Stark shift of pyrimidine-4-carbaldehyde at 15 kV/cm

Treat pyrimidine-4-carbaldehyde (SMILES O=Cc1ccncn1), with the dihedral N–C–C–O near 180°, as a rigid rotor with principal axes a, b and c, ignoring nuclear spin and any torsion or inversion (whose tunnelling can average away a component of a real dipole). Its calculated dipole (B3LYP/def2-SVPD) is 1.11 D along the a axis and 0.49 D along the b axis. With no angular momentum about the field, a state is a function of the field's direction n = (x, y, z) in the frame (a, b, c). In GHz, with its rounded rotational constants, a coupling of 0.5034 per D·kV/cm and L = −i n×∇ on the unit sphere,

H = 5.66 L_x² + 1.61 L_y² + 1.25 L_z² − 8.38x − 3.7y.

Bound its lowest eigenvalue E, and how well 15 kV/cm orients the dipole. All claims are about this model, not about experiment.

Bounds, including derived ones and any figure marked "at least", are rounded outwards (lower ones down, upper ones up), and the field term's minimum is rounded down. Gaps and percentages come from the printed bounds.

The field term alone gives E ≥ −9.16049. To use the kinetic energy, take Barta's bound E ≥ min Hψ/ψ with ψ = exp(k·n). The linear part of this local energy is (2.86k_x − 8.38)x + (6.91k_y − 3.7)y, when k_z = 0, and the rest is −5.66(n×k)_x² − 1.61(n×k)_y² − 1.25(n×k)_z². Cancelling the linear part, with k ≈ (2.93, 0.535, 0), proves E ≥ −15.5, worse than before. The better choice k = (1.3, 0.34, 0) has

Hψ/ψ ≈ −4.662x − 1.3506y − 0.1445x² + 1.105xy − 2.1125y² − 3.3752z².

Add 3.376(x² + y² + z² − 1), which is zero, and complete the squares:

3.232(x + 0.171y − 0.7213)² + 1.169(y − 0.2367)² + 0.000804z² − 5.123.

Done in exact fractions, this gives E ≥ −5.123.

From above, k = (1.6, 0.4, 0) has |⟨n⟩| = coth 2|k| − 1/(2|k|) = 0.699563, with |k| = 1.64924, and energy (0.699563/1.64924)(1.43·1.6² + 3.455·0.4² − 8.38·1.6 − 3.7·0.4). Hence E ≤ −4.527.

For a convergent ladder, keep the spherical harmonics up to J, and within the rest replace the field term by its minimum, about −9.16049. That lowers H and leaves only shell J + 1 coupled; higher shells lie above 1.25(J + 2)(J + 3) − 9.16049. At J = 0 the coupled levels solve E = −8.38²/[3(−6.300 − E)] − 3.7²/[3(−2.250 − E)], the rest of shell 1 lies at −1.890, and the bound is the least of all these.

J | lower | Ritz (upper) | gap/|E| | time
0 | −9.1 | 0 | 200% | 5 ms
1 | −5.7 | −3.8 | 42% | 5 ms
2 | −4.588 | −4.507 | 1.8% | 5 ms
3 | −4.5553 | −4.5535 | 0.040% | 5 ms
4 | −4.554808 | −4.554788 | 0.00044% | 7 ms
5 | −4.5548039 | −4.5548037 | 4.4×10⁻⁶% | 9 ms

So the exponentials miss E by 12% from below and 0.61% from above, and the ladder passes them at J = 2 and J = 3. Second-order perturbation theory, −(8.38²/2.86 + 3.7²/6.91)/3 = −8.85, is too low by at least 4.2. Harmonic libration about the field, with quanta 4.786 and 6.450, gives half their sum less 9.16049, or −3.542, too high by at least 1.0. Taken alone, the dipole along a gives [−4.2358, −4.2357] and the dipole along b gives [−0.62351, −0.62350]; their sum is too low by at least 0.30.

E is concave in the field, and its slope against the relative field is −√(8.38² + 3.7²)⟨cos⟩, for the angle between dipole and field. At 14.85 and 15.15 kV/cm it is at least −4.49128 and −4.61847, against at most −4.5548 midway. So (−4.49128 + 4.5548)/0.01 ≤ √(8.38² + 3.7²)⟨cos⟩ ≤ (−4.5548 + 4.61847)/0.01, and for pyrimidine-4-carbaldehyde ⟨cos⟩ lies in [0.6934, 0.6951]. The last Ritz state has ⟨n⟩ = (0.683, 0.171, 0), uncertified, for a dipole along (0.915, 0.404, 0). The next eigenvalue of this H, 2.86 above E without a field, lies in [2.687654, 2.687661] by the last row's matrices, which is 7.24245 to 7.24247 above it.

Gaps and ratios use the printed bounds unless stated. Intermediate decimals and uncertified values are each rounded from full precision, but the libration estimate uses the printed ones. The comparisons with E use the table's best bounds, which are tighter than the worked exponentials'.